Delsarte–Yudin bounds for 29 particles on the sphere S² with the Yukawa repulsion exp(−4r)/r

N = 29 classical particles lie on the unit sphere in ℝ³, and r is the chord between two. The energy E sums exp(−4r)/r over all 406 pairs, and E₀ is its minimum.

Bounds are rounded outwards (lower ones down, upper ones up). Gaps come from the printed bounds, and shares of the gap are rounded so that they add up.

Write exp(−4r)/r as f(t), with t = x·y = 1 − r²/2. The zonal polynomials of S² are P₁ = t, P₂ = (3t² − 1)/2, P₃ = (5t³ − 3t)/2, P₄ = (35t⁴ − 30t² + 3)/8, P₅ = (63t⁵ − 70t³ + 15t)/8, P₆ = (231t⁶ − 315t⁴ + 105t² − 5)/16, … By the addition theorem, each structure factor S_k = 1 + (2/29) Σ_pairs P_k(t) is a sum of squares. For h = Σ c_k P_k,
E = 420.5 c₀ − 14.5 h(1) + Σ_pairs (f − h) + 14.5 Σ_(k≥1) c_k S_k,
so E₀ ≥ 420.5 c₀ − 14.5 h(1) if h ≤ f and c₁, c₂, … ≥ 0.

Where should h touch f? The uniform moments are ⟨t^j⟩ = 0, 1/3, 0, 1/5, 0, 1/7, 0, 1/9, 0, … If S₁ to S_m vanished, a particle's 28 partners would have Σ t^j = 29⟨t^j⟩ − 1 = −1, 26/3, −1, 24/5, −1, 22/7, −1, 20/9, −1, … up to j = m. Rule m, the Gauss or Radau quadrature for these sums, puts w partners at each root t of a polynomial. As f's derivatives are nonnegative, its Hermite interpolant there is an h ≤ f. Each has c_k ≥ 0, and proves E₀ ≥ 14.5 Σ w f. The last column is the rule's own 1 + Σ w P_(m+1)(t), which no real configuration can make negative. All entries are calculated from the unrounded t and w.
m | polynomial | t (w) | f(t) | lower bound | S_(m+1)
1 | 28t + 1 | −1/28 (28) | 0.002196 | 0.89 | −13
2 | (t + 1)(81t − 23) | −1 (6.97), 0.284 (21.03) | 0.0001677, 0.006968 | 2.14 | −14
3 | 75t² + 6t − 23 | −0.595 (13.89), 0.515 (14.11) | 0.0004417, 0.01978 | 4.13 | −9.0
4 | (t + 1)(115t² − 34t − 23) | −1 (3.07), −0.323 (14.18), 0.619 (10.75) | 0.0001677, 0.0009177, 0.03485 | 5.62 | −9.0
5 | 100t³ + 15t² − 54t − 3 | −0.787 (7.6), −0.055 (12.23), 0.692 (8.17) | 0.0002747, 0.002063, 0.05534 | 6.95 | −6.2
6 | (t + 1)(595t³ − 135t² − 255t + 27) | −1 (1.68), −0.605 (8.88), 0.103 (10.63), 0.729 (6.81) | 0.0001677, 0.0004307, 0.003516, 0.07159 | 7.666 | −5.4
7 | 455t⁴ + 140t³ − 330t² − 60t + 27 | −0.876 (4.52), −0.406 (8.58), 0.222 (8.97), 0.751 (5.92) | 0.0002230, 0.0007290, 0.005465, 0.08444 | 8.066 | −2.6
8 | (t + 1)(567t⁴ + 28t³ − 378t² − 12t + 27) | −1 (0.93), −0.773 (5.33), −0.303 (7.97), 0.269 (8.14), 0.758 (5.64) | 0.0001677, 0.0002842, 0.0009732, 0.006552, 0.08878 | 8.167 | 0.99
At m = 9, 252t⁵ + 315t⁴ − 140t³ − 210t² + 15 has a root outside (−1, 1). Rule 8 has S₁₀ = 9.1, S₁₁ = −1.0, S₁₂ = −1.6, S₁₃ = 0.28, S₁₄ = 0.75.

For an explicit h of degree 5, round the nodes to −0.8, −0.8, −0.1, −0.1, 0.7, 0.7 (doubled where h is tangent). Calculated unrounded and shown to 4 decimals, f's divided differences are
order 0: 0.0003, 0.0003, 0.0018, 0.0018, 0.0583, 0.0583
order 1: 0.0006, 0.0022, 0.0056, 0.0706, 0.3979
order 2: 0.0022, 0.0049, 0.0812, 0.4091
order 3: 0.0039, 0.0508, 0.41
order 4: 0.0313, 0.2394
order 5: 0.1388
h = 0.0003 + 0.0006(t + 0.8) + 0.0022(t + 0.8)² + 0.0039(t + 0.8)²(t + 0.1) + 0.0313(t + 0.8)²(t + 0.1)² + 0.1388(t + 0.8)²(t + 0.1)²(t − 0.7)
= 0.002 − 0.0013t − 0.035t² + 0.02t³ + 0.1839t⁴ + 0.1388t⁵
= 0.0271 + 0.0701 P₁ + 0.0817 P₂ + 0.0697 P₃ + 0.042 P₄ + 0.0176 P₅.
Here f − h = (t + 0.8)²(t + 0.1)²(t − 0.7)² f⁽⁶⁾(ξ)/720 ≥ 0, h(1) = 0.308 and E₀ ≥ 6.9.

Rule 8 violates S₁₁ ≥ 0. Linear programs go further, with h ≤ f proved in interval arithmetic.
degree | k > 8 held at S_k ≈ 0 | nearest shells t (w) with w ≥ 0.01, uncertified | lower bound | next S_k ≤ −0.002 (k ≤ 26) | seconds
11 | 11 | −0.297 (7.9), 0.27 (8.1), 0.758 (5.63) | 8.169 | S₁₂ = −2.6 | 0.08
12 | 11, 12 | −0.234 (5.91), 0.279 (7.85), 0.759 (5.6) | 8.177 | S₁₃ = −2.3 | 0.09
13 | 11, 12, 13 | −0.075 (2.84), 0.292 (7.33), 0.759 (5.56) | 8.186 | S₁₄ = −2.3 | 0.09
14 | 11, 12, 13, 14 | 0.073 (2.91), 0.314 (6.22), 0.76 (5.52) | 8.193 | S₁₅ = −1.7 | 0.09
26 | 11, 12, 13, 14, 15, 22, 23, 24, 25 | 0.168 (3.6), 0.342 (4.56), 0.761 (5.49) | 8.198 | – | 0.1

The best of 1000 numerical descents has, numerically, the point group D3, 6 kinds of site (6 + 6 + 6 + 6 + 3 + 2) and the Delaunay coordinations 5 (×12), 6 (×17), with t from −1 to 0.804. Its verified energy gives 8.198 ≤ E₀ ≤ 8.314. Relative to the upper bound, the gap is 89% at degree 1, 74% at 2, 50% at 3, 32% at 4, 16% at 5, 7.8% at 6, 3.0% at 7, 1.8% at 8, 1.7% at 11, 1.6% at 12, 1.5% at 13, 1.5% at 14 and 1.4% at 26.

Of the remaining gap of 0.116, Σ (f − h) supplies 52.4% (all shares are uncertified, and from unrounded values). Here the trial's pairs are assigned to the relaxed optimum's nearest shell in t, for the first 7 of 10:
r | partners, relaxed | partners, trial | share of gap
0.692 | 5.49 | 5.59 | 47.6%
1.147 | 4.56 | 4.76 | 3.4%
1.290 | 3.60 | 2.28 | under 0.1%
1.345 | 0.58 | 2.07 | 0.2%
1.607 | 6.29 | 5.59 | 0.5%
1.746 | 1.94 | 1.86 | 0.1%
1.828 | 0.55 | 1.86 | under 0.1%
The S_k supply 47.6%, with 13.1% from those that the next table leaves out. Forbidding P_k at degree 26 adds the last column to the relative gap. A 0 means zero within the solvers' tolerance.
k | c_k | relaxed S_k | trial S_k | share of gap | loss
1 | 0.0975 | 0 | 0 | 0% | 97%
2 | 0.119 | 0 | 0.00079 | 1.2% | 83%
5 | 0.0555 | 0 | 0.011 | 7.8% | 25%
6 | 0.0303 | 0 | 0.028 | 10.5% | 12%
7 | 0.0128 | 0 | 0.0048 | 0.8% | 5.5%
8 | 0.00339 | 0 | 0.11 | 4.5% | 0.89%
9 | 0 | 2.1 | 3.0 | 0% | 0
10 | 0 | 6.4 | 4.2 | 0% | 0
11 | 0.000931 | 0 | 0.83 | 9.7% | 0.13%

No slack term can exceed the gap, so a ground state has every r ≥ 0.44 (by interval bounds on the last f − h; the trial's least is 0.626) and S₁ ≤ 0.116/(14.5c₁) ≤ 0.083, or |Σx| ≤ 1.6.